Weighted clusters for the spin-1/2 XXZ model in a field on the rectangular lattice, J = (1, 0.3), Δ = 0.5, h = 0.8

Spins 1/2 sit on the infinite rectangular lattice (a square lattice of coupled chains). Its 2D cell has one site (A), and A(1,0) is A shifted by (1,0) cells. Each cell's two bonds form two symmetry classes:
class 1, J₁ = 1: A–A(1,0) (making chains)
class 2, J₂ = 0.3: A–A(0,1) (making chains)
H = Σ J (SˣᵢSˣⱼ + SʸᵢSʸⱼ + Δ SᶻᵢSᶻⱼ) − h Σ Sᶻᵢ counts each bond once, with Δ = 0.5, h = 0.8 and ħ = 1. Bound the ground-state energy per site, e.

Bounds are rounded outwards (lower ones down, upper ones up). Unless stated otherwise, gaps and percentages come from the printed numbers.

Let t₁, t₂ be the means of ⟨SˣSˣ + SʸSʸ⟩ over each class, z₁, z₂ those of ⟨SᶻSᶻ⟩ over each class and m that of ⟨Sᶻ⟩ over the sites. Then e = t₁ + 0.3 t₂ + 0.5 z₁ + 0.15 z₂ − 0.8 m. Let each bond take the field (4/13)|J| from each end. One bond splits by its total Sᶻ, with levels −0.625, 0.375, −19/104, 45/104 in class 1; −0.1875, 0.1125, −57/1040, 27/208 in class 2. Term by term, e ≥ −0.625 − 0.1875 = −0.8125.

Any state bounds e from above. These repeat a unit along the given cell vectors, perhaps with commuting or disjoint gates on top, so that interval arithmetic can evaluate them on the infinite lattice.
optimized unit | repeated by | e ≤
two unentangled spins | (1,1) (1,−1) | −0.4070
two spins with 4 commuting gates exp(−iθSᶻSᶻ), one a bond, in local axes | (1,1) (1,−1) | −0.4612
one 14-site cluster | (4,−2) (1,3) | −0.4619
one 14-site cluster joined by one 4-site gate | (4,−2) (1,3) | −0.4665

For Anderson's cluster bound, spread one cell's total couplings, 1 for t₁, 0.3 for t₂, 0.5 for z₁, 0.15 for z₂ and −0.8 for m, over the matching terms in a cluster, to make an operator W. Averaged over its symmetry copies, ⟨W⟩ = e in the ground state, so e ≥ λ for its lowest eigenvalue λ. The weights can be tuned, and other terms added with weights that cancel over equivalent places, since neither changes that average. These are six of 43 clusters tried with tuned weights, each the best trade-off of bound and simplicity in its size range, except V, picked as a weaker contrast:
I, A with its four neighbours: A, A(0,1), A(0,−1), A(1,0), A(−1,0)
II, A with its four neighbours and two further sites: A, A(0,1), A(0,−1), A(1,0), A(−1,0), A(2,0), A(−2,0)
III, a square with four of its eight neighbours: A, A(1,0), A(1,1), A(0,1), A(−1,0), A(2,0), A(−1,1), A(2,1)
IV, a class-2 bond with its six neighbours and four further sites: A, A(0,1), A(0,−1), A(0,2), A(1,0), A(−1,0), A(1,1), A(−1,1), A(2,0), A(−2,0), A(2,1), A(−2,1)
V, a square with four of its eight neighbours and four further sites: A, A(1,0), A(1,1), A(0,1), A(−1,0), A(2,0), A(−1,1), A(2,1), A(−1,−1), A(2,−1), A(−1,2), A(2,2)
VI, a class-1 bond with its six neighbours and six further sites: A, A(1,0), A(−1,0), A(2,0), A(−2,0), A(3,0), A(0,1), A(0,−1), A(1,1), A(1,−1), A(−1,1), A(−1,−1), A(2,1), A(2,−1)

The table has certified lower bounds on e, with the number of free weights in brackets. The gap is from a row's best bound to the best trial state's energy, relative to that energy's magnitude, 0.4665.
cluster | sites | bonds by class | equal weights | tuned weights | added pair terms | added three-site terms | gap | seconds
I | 5 | 2+2 | −0.6827 | −0.5361 (2) | none free | none free | 15% | 0.2
II | 7 | 4+2 | −0.5826 | −0.5077 (5) | −0.5058 (7) | −0.5057 (15) | 8.4% | 0.6
III | 8 | 6+4 | −0.5279 | −0.5044 (5) | −0.5042 (7) | −0.5037 (25) | 8.0% | 0.9
IV | 12 | 8+7 | −0.5541 | −0.4918 (11) | −0.4893 (21) | −0.4879 (115) | 4.6% | 39
V | 12 | 6+8 | −0.6018 | −0.5012 (8) | −0.4945 (18) | −0.4923 (93) | 5.5% | 34
VI | 14 | 11+8 | −0.5187 | −0.4878 (14) | −0.4852 (38) | not run | 4.0% | 20
On VI, tuned weights close 59% of the gap from −0.5187 and added pair terms 5.0%.

Number the sites of IV from 1 to 12. Each row's terms share its weight evenly.
for | terms | equal weight | mean in a ground state of that W | tuned weight
t₁ | 1–5, 1–6, 2–7, 2–8 | 0.5 | −0.290 | 0.723
t₁ | 5–9, 6–10, 7–11, 8–12 | 0.5 | −0.362 | 0.277
t₂ | 1–2 | 3/70 | −0.152 | 0.149
t₂ | 1–3, 2–4 | 3/35 | −0.065 | 0.055
t₂ | 5–7, 6–8 | 3/35 | −0.152 | 0.138
t₂ | 9–11, 10–12 | 3/35 | −0.166 | −0.042
z₁ | 1–5, 1–6, 2–7, 2–8 | 0.25 | −0.094 | 0.355
z₁ | 5–9, 6–10, 7–11, 8–12 | 0.25 | −0.135 | 0.145
z₂ | 1–2 | 3/140 | 0.003 | 0.004
z₂ | 1–3, 2–4 | 3/70 | 0.064 | 0.084
z₂ | 5–7, 6–8 | 3/70 | −0.019 | 0.014
z₂ | 9–11, 10–12 | 3/70 | −0.001 | 0.048
m | 1, 2 | −2/15 | 0.139 | −0.318
m | 3, 4 | −2/15 | 0.486 | −0.015
m | 5, 6, 7, 8 | −4/15 | 0.005 | −0.381
m | 9, 10, 11, 12 | −4/15 | 0.182 | −0.086
Equal weights let m be 0.005 on site 5 but 0.486 on the equivalent site 3. Tuning gives these two terms the weights −0.095 and −0.0075, and both means become 0.141 in a mixture of the tuned W's lowest states. For total Sᶻ = −1, 0, 1, 2, 3, W's lowest levels are −0.4631, −0.4862, −0.4918, −0.4917, −0.4846, and no other sector goes below the least of them. With these rounded weights, interval Cholesky factorization proves W ≥ −0.4918, so e ≥ −0.4918.

That optimum still tells apart operators that the lattice makes equivalent. Added terms equalize the sets (a), (b) and (c) in turn, each the best of up to four tried, using six of the ten further free weights.
set | added terms | mean just before its turn | weight
(a) | SˣSˣ + SʸSʸ on 1–11, 1–12, 2–9, 2–10 | −0.166 | 0.07
(a) | SˣSˣ + SʸSʸ on 3–9, 3–10, 4–11, 4–12 | −0.223 | −0.11
(a) | SˣSˣ + SʸSʸ on 5–8, 6–7 | −0.168 | 0.04
(b) | Sᶻ₁Sᶻ₇, Sᶻ₂Sᶻ₅, Sᶻ₂Sᶻ₆, Sᶻ₁Sᶻ₈ | 0.021 | 0.09
(b) | Sᶻ₃Sᶻ₅, Sᶻ₄Sᶻ₇, Sᶻ₃Sᶻ₆, Sᶻ₄Sᶻ₈ | 0.012 | −0.15
(b) | Sᶻ₅Sᶻ₁₁, Sᶻ₇Sᶻ₉, Sᶻ₈Sᶻ₁₀, Sᶻ₆Sᶻ₁₂ | 0.021 | 0.06
(c) | SˣSˣ + SʸSʸ on 1–7, 1–8, 2–5, 2–6 | 0.178 | 0.04
(c) | SˣSˣ + SʸSʸ on 3–5, 3–6, 4–7, 4–8 | 0.173 | −0.14
(c) | SˣSˣ + SʸSʸ on 5–11, 6–12, 7–9, 8–10 | 0.179 | 0.1
The 16 earlier weights are now 0.71, 0.29, 0.1, 0.07, 0.13, 0, 0.35, 0.15, 0.06, −0.01, 0.07, 0.03, −0.32, 0.02, −0.41, −0.09. With this rounding, W ≥ −0.4898, so e ≥ −0.4898, a gain of 0.002. With unrounded weights, the three steps bring 65%, 16% and 19% of the gain. The table's −0.4893 comes from a separate certificate, with all 21 free weights tuned to seven decimals.

The best lower bound is the table's entry for VI with added pair terms, whose certificate isn't printed. So −0.4852 ≤ e ≤ −0.4665, which is 0.0595 to 0.0782 below the unentangled state's −0.4070. Diagonalizing 16 sites with periods (4,0) (0,4) gives an uncertified −0.4836.
uncertified mean | optimum of cluster VI | best trial state | difference × coefficient in e
t₁ | −0.2835 | −0.2759 | 0.0076
t₂ | −0.1930 | −0.1606 | 0.0097
z₁ | −0.0587 | −0.0517 | 0.0035
z₂ | −0.0006 | 0.0199 | 0.0031
m | 0.1429 | 0.1495 | −0.0053
The last column adds up to 0.0186, which differs from cluster VI's gap of 0.0187 owing to rounding.

Retuning cluster IV, without added terms, at other values of h gives these bounds, beside some of its uncertified means:
h | e ≥ | m
0.2 | −0.4405 | 0.03
0.4 | −0.4507 | 0.07
0.6 | −0.4678 | 0.10
1 | −0.5237 | 0.17
1.2 | −0.5642 | 0.23
1.6 | −0.6768 | 0.33
Used as a trial state at another h, the original ground state has energy e + (−m)(h − 0.8), which can't be below that row's bound. Since e ≤ −0.4665, h = 1.2 gives m ≤ (−0.5642 + 0.4665)/(−0.4) ≤ 0.245 and h = 0.2 gives m ≥ (−0.4405 + 0.4665)/0.6 ≥ 0.043.